The anatomy of a DQG certificate for H₃GeOH, (12e, 11o)

The model geometry is Cs, with these bond lengths in Å: Ge–O 1.78; O–H1 0.96; Ge–H2 1.53; Ge–H3, Ge–H4 1.54. Angles: H2–Ge–O 104°, H3–Ge–O 111°, H1–O–Ge 115°. Dihedrals: H3–Ge–O–H1 61°, H2–Ge–O–H1 180°. H is the Coulomb Hamiltonian of 12 electrons in the 11 natural orbitals of a ¹A′ CASSCF/def2-SVP solution, with 16 inner orbitals (12 a′, 4 a″) kept full. This finite model is defined by its integrals in double precision, and its lower bounds say nothing about the continuum.

Orbitals (Cs labels; main atomic weights; outer means beyond the valence shells):
1 (a′): σ(Ge–H3, Ge–H4); H3/H4 1s 44%, Ge 4s 42%
2 (a″): σ(Ge–H3, Ge–H4); H3/H4 1s 56%, Ge 4p 40%
3 (a′): σ(Ge–H2); H2 1s 38%, Ge 4p 30%, O 2p 15%
4 (a″): O 2p
5 (a′): σ(O–H1); O 2p 59%, H1 1s 24%
6 (a′): σ(Ge–O); O 2p 64%, Ge 4p 21%
7 (a′): σ*(Ge–O, Ge–H); Ge 4s 34%, Ge 4p 13%, H3/H4 1s 12%, non-valence 18%
8 (a′): σ*(O–H1); H1 1s 47%, O 2p 21%, non-valence 12%
9 (a″): outer O p
10 (a′): σ*(Ge–H2); Ge 4p 40%, H2 1s 29%, non-valence 11%
11 (a′): σ*(Ge–H3, Ge–H4); Ge 4p 43%, H3/H4 1s 33%, non-valence 13%

The determinant Φ with occupations |22222200000⟩ lies at −2152.2383 hartree. E is H's lowest singlet eigenvalue, in millihartree (mEh) from there, and −E will be called the correlation energy. Which spin and symmetry blocks of the D, Q and G conditions carry the lower bound, and which squares hold its slack?

Energy bounds are rounded outwards (lower ones down, upper ones up). The gaps and percentages that follow come from the printed numbers, except the channels' shares in Φ and Ψ, which are rounded to add up to 100%.

⟨H⟩ is linear in the one- and two-electron density matrices (the moments), so its minimum under conditions that every state obeys is a lower bound, here certified in interval arithmetic. The minimizing moments are called the optimum. With annihilators a, occupations n = a†a and their total N, ⟨B†B⟩ ≥ 0 for any linear combination B of monomials aa (D), a†a† (Q) or a†a (G). The moments are spin-invariant, and obey the sum rules ⟨X(N − 12)⟩ = ⟨XS_z⟩ = 0 for X = 1 or a†a. So the 12 electrons form 21 singlet and 45 triplet pairs, and the 10 holes 15 and 30. The singlet operators are P(p,q) = (a_p↑a_q↓ + a_q↑a_p↓)/√2, P(p,p) = a_p↑a_p↓ and C(p,q) = (a†_p↑a_q↑ + a†_p↓a_q↓)/√2, and the triplets are represented by R(p,q) = a_p↑a_q↑ and M(p,q) = a†_p↑a_q↓. Each condition thus splits into a singlet and a triplet channel, which are matrices with a row for each operator.

Full CI (30,744 ¹A′ functions) gives a state Ψ with the leading weights |22222200000⟩ 0.948, |22212110100⟩ 0.0045, |22220202000⟩ 0.0039, |22211201100⟩ 0.0037, |22202200200⟩ 0.0034, |22222020000⟩ 0.0034 and occupations 1.994, 1.991, 1.980, 1.979, 1.975, 1.973, 0.029, 0.024, 0.021, 0.020, 0.013. Ψ proves E ≤ −119.03 and is numerically exact, so a lower bound's gap to that is its own slack. DQG gives E ≥ −128.69 in 6.1 s, a gap of 9.66 mEh, or 8.1% of the correlation energy.

The multipliers found write H − L = Σ w B†B, with L the bound and w ≥ 0 in mEh, up to the sum rules and the spin average. So in Φ the squares add up to −L = 128.69 mEh. These are the largest, with the leading terms of each normalized B (all such details are uncertified).
block | terms of B that annihilate Φ | its other terms | w | ⟨B†B⟩ in Φ | product
G singlet A′ | 0.41 C(4,9) − 0.37 C(6,7) − 0.35 C(5,8) + … | 0.21 C(4,4) − 0.19 C(1,1) − 0.18 C(2,2) + 0.16 C(5,5) + 0.13 C(6,6) + … | 2296 | 0.026 | 59.7
G singlet A′ | 0.64 C(5,8) − 0.31 C(3,8) + 0.25 C(8,8) + … | 0.23 C(5,5) − 0.12 C(3,3) − 0.11 C(1,1) − 0.10 C(2,2) + 0.09 C(4,4) + … | 951 | 0.012 | 11.4
G triplet A′ | 0.56 M(4,9) − 0.45 M(5,8) − 0.41 M(6,7) + … | 0.05 M(8,5) + 0.05 M(7,6) − 0.05 M(9,4) − 0.02 M(10,6) + 0.02 M(7,5) + … | 878 | 0.010 | 8.78
Q singlet A′ | 0.73 P†(1,1) + 0.57 P†(2,2) − 0.20 P†(2,4) + … | 0.07 P†(11,11) + 0.04 P†(7,11) + 0.03 P†(7,7) + 0.02 P†(10,10) + 0.01 P†(10,11) + … | 588 | 0.0088 | 5.17
That is 66% of the sum.

In Ψ they add up to the gap, and the bound would be exact if every B annihilated Ψ. These are the largest there.
block | terms of B that annihilate Φ | its other terms | w | ⟨B†B⟩ in Ψ | product
G singlet A′ | 0.41 C(4,9) − 0.37 C(6,7) − 0.35 C(5,8) + … | 0.21 C(4,4) − 0.19 C(1,1) − 0.18 C(2,2) + 0.16 C(5,5) + 0.13 C(6,6) + … | 2296 | 0.00029 | 0.666
G singlet A′ | 0.64 C(5,8) − 0.31 C(3,8) + 0.25 C(8,8) + … | 0.23 C(5,5) − 0.12 C(3,3) − 0.11 C(1,1) − 0.10 C(2,2) + 0.09 C(4,4) + … | 951 | 0.00050 | 0.476
G singlet A′ | 0.52 C(4,9) + 0.38 C(5,8) + 0.28 C(6,10) + … | 0.16 C(3,3) − 0.12 C(4,4) − 0.05 C(6,6) − 0.04 C(5,5) − 0.04 C(7,6) + … | 631 | 0.00058 | 0.366
G singlet A′ | 0.45 C(1,7) + 0.42 C(9,9) + 0.38 C(1,11) + … | 0.33 C(4,4) − 0.19 C(5,5) − 0.12 C(6,6) + 0.06 C(2,2) + … | 166 | 0.0015 | 0.249
That is 18% of the sum.

Each channel's share of those two sums, over all its squares before rounding, and the bound without it:
channel | rows | in Φ | in Ψ | E ≥ without it | factor on the gap
D singlet | 66 | 7% | 5% | −132.23 | ×1.37
D triplet | 55 | < 1% | 1% | −128.82 | ×1.01
Q singlet | 66 | 11% | 15% | −136.16 | ×1.77
Q triplet | 55 | < 1% | 8% | −130.28 | ×1.16
G singlet | 121 | 67% | 55% | −1242 | ×116
G triplet | 121 | 15% | 16% | −144.8 | ×2.67

Without the G singlet, the optimum violates G, for example on orbitals 3 [σ(Ge–H2)] and 5 [σ(O–H1)]. Take B₁ = a†₃↑a₅↑ and B₂ = a†₃↓a₅↓.
rounded mean of | Ψ | optimum
B₁†B₁ = (1−n₃↑)n₅↑ = n₅↑ − n₃↑n₅↑ | 0.010 | 0.025
B₂†B₂ = (1−n₃↓)n₅↓ = n₅↓ − n₃↓n₅↓ | 0.010 | 0.025
B₁†B₂ = a†₅↑a₃↑a†₃↓a₅↓ = −a†₃↓a†₅↑a₅↓a₃↑ | 0.002 | −0.090
In the last column the cross term's size exceeds the Cauchy–Schwarz limit √(0.025×0.025) = 0.025. For B = B₁ + B₂, ⟨B†B⟩ = 0.025 + 0.025 − 2×0.090 = −0.130, against 0.024 in Ψ.

Without the G triplet, the optimum violates G, for example on orbitals 4 [O 2p] and 9 [outer O p]. Take B₁ = a†₄↑a₄↓ and B₂ = a†₉↑a₉↓.
rounded mean of | Ψ | optimum
B₁†B₁ = (1−n₄↑)n₄↓ = n₄↓ − n₄↑n₄↓ | 0.006 | 0.002
B₂†B₂ = (1−n₉↑)n₉↓ = n₉↓ − n₉↑n₉↓ | 0.006 | 0.002
B₁†B₂ = a†₄↓a₄↑a†₉↑a₉↓ = a†₄↓a†₉↑a₉↓a₄↑ | −0.005 | −0.007
In the last column the cross term's size exceeds the Cauchy–Schwarz limit √(0.002×0.002) = 0.002. For B = B₁ + B₂, ⟨B†B⟩ = 0.002 + 0.002 − 2×0.007 = −0.010, against 0.002 in Ψ.

Without the Q singlet, the optimum violates Q, for example on orbitals 1, 2 [σ(Ge–H3, Ge–H4)] and 11 [σ*(Ge–H3, Ge–H4)]. Take B₁ = a†₁₁↑a†₁₁↓, B₂ = a†₂↑a†₂↓ and B₃ = a†₁↑a†₁↓.
rounded mean of | Ψ | optimum
B₁†B₁ = (1−n₁₁↑)(1−n₁₁↓) = 1 − n₁₁↑ − n₁₁↓ + n₁₁↑n₁₁↓ | 0.991 | 0.988
B₂†B₂ = (1−n₂↑)(1−n₂↓) = 1 − n₂↑ − n₂↓ + n₂↑n₂↓ | 0.004 | 0.005
B₃†B₃ = (1−n₁↑)(1−n₁↓) = 1 − n₁↑ − n₁↓ + n₁↑n₁↓ | 0.002 | 0.004
B₁†B₂ = a₁₁↓a₁₁↑a†₂↑a†₂↓ = a†₂↑a†₂↓a₁₁↓a₁₁↑ | −0.043 | −0.057
B₁†B₃ = a₁₁↓a₁₁↑a†₁↑a†₁↓ = a†₁↑a†₁↓a₁₁↓a₁₁↑ | −0.037 | −0.064
B₂†B₃ = a₂↓a₂↑a†₁↑a†₁↓ = a†₁↑a†₁↓a₂↓a₂↑ | 0.003 | −0.004
For B = B₁ + 6B₂ + 6B₃, the last column gives ⟨B†B⟩ = 0.988 + 36×0.005 + 36×0.004 − 12×0.057 − 12×0.064 − 72×0.004 = −0.428, against 0.463 in Ψ.

Without the D singlet, the optimum violates D, for example on orbitals 6 [σ(Ge–O)], 7 [σ*(Ge–O, Ge–H)] and 8 [σ*(O–H1)]. Take B₁ = a₆↓a₆↑, B₂ = a₇↓a₇↑ and B₃ = a₈↓a₈↑.
rounded mean of | Ψ | optimum
B₁†B₁ = n₆↑n₆↓ | 0.9793 | 0.9805
B₂†B₂ = n₇↑n₇↓ | 0.0059 | 0.0061
B₃†B₃ = n₈↑n₈↓ | 0.0060 | 0.0053
B₁†B₂ = a†₆↑a†₆↓a₇↓a₇↑ | −0.0593 | −0.0701
B₁†B₃ = a†₆↑a†₆↓a₈↓a₈↑ | −0.0104 | −0.0326
B₂†B₃ = a†₇↑a†₇↓a₈↓a₈↑ | 0.0013 | −0.0046
For B = B₁ + 7B₂ + 6B₃, the last column gives ⟨B†B⟩ = 0.9805 + 49×0.0061 + 36×0.0053 − 14×0.0701 − 12×0.0326 − 84×0.0046 = −0.2888, against 0.6386 in Ψ.

Without the Q triplet, the optimum violates Q, for example on orbitals 1, 2 [σ(Ge–H3, Ge–H4)], 7 [σ*(Ge–O, Ge–H)], 9 [outer O p] and 11 [σ*(Ge–H3, Ge–H4)]. Take B₁ = a†₂↑a†₉↑, B₂ = a†₁↑a†₇↑ and B₃ = a†₁↑a†₁₁↑.
rounded mean of | Ψ | optimum
B₁†B₁ = (1−n₂↑)(1−n₉↑) = 1 − n₂↑ − n₉↑ + n₂↑n₉↑ | 0.00423 | 0.00227
B₂†B₂ = (1−n₁↑)(1−n₇↑) = 1 − n₁↑ − n₇↑ + n₁↑n₇↑ | 0.00218 | 0.00158
B₃†B₃ = (1−n₁↑)(1−n₁₁↑) = 1 − n₁↑ − n₁₁↑ + n₁↑n₁₁↑ | 0.00092 | 0.00051
B₁†B₂ = a₉↑a₂↑a†₁↑a†₇↑ = a†₁↑a†₇↑a₉↑a₂↑ | −0.00032 | −0.00110
B₁†B₃ = a₉↑a₂↑a†₁↑a†₁₁↑ = a†₁↑a†₁₁↑a₉↑a₂↑ | −0.00049 | −0.00066
B₂†B₃ = −(1 − n₁↑)a†₁₁↑a₇↑ | −0.00099 | −0.00079
For B = B₁ + B₂ + B₃, the last column gives ⟨B†B⟩ = 0.00227 + 0.00158 + 0.00051 − 2×0.00110 − 2×0.00066 − 2×0.00079 = −0.00074, against 0.00373 in Ψ.

Dropping a single symmetry block of G gives these lower bounds, and factors on the gap.
symmetry | rows | singlet | triplet
A′ | 73 | −1225 (×114) | −143.3 (×2.51)
A″ | 48 | −137.85 (×1.95) | −128.98 (×1.03)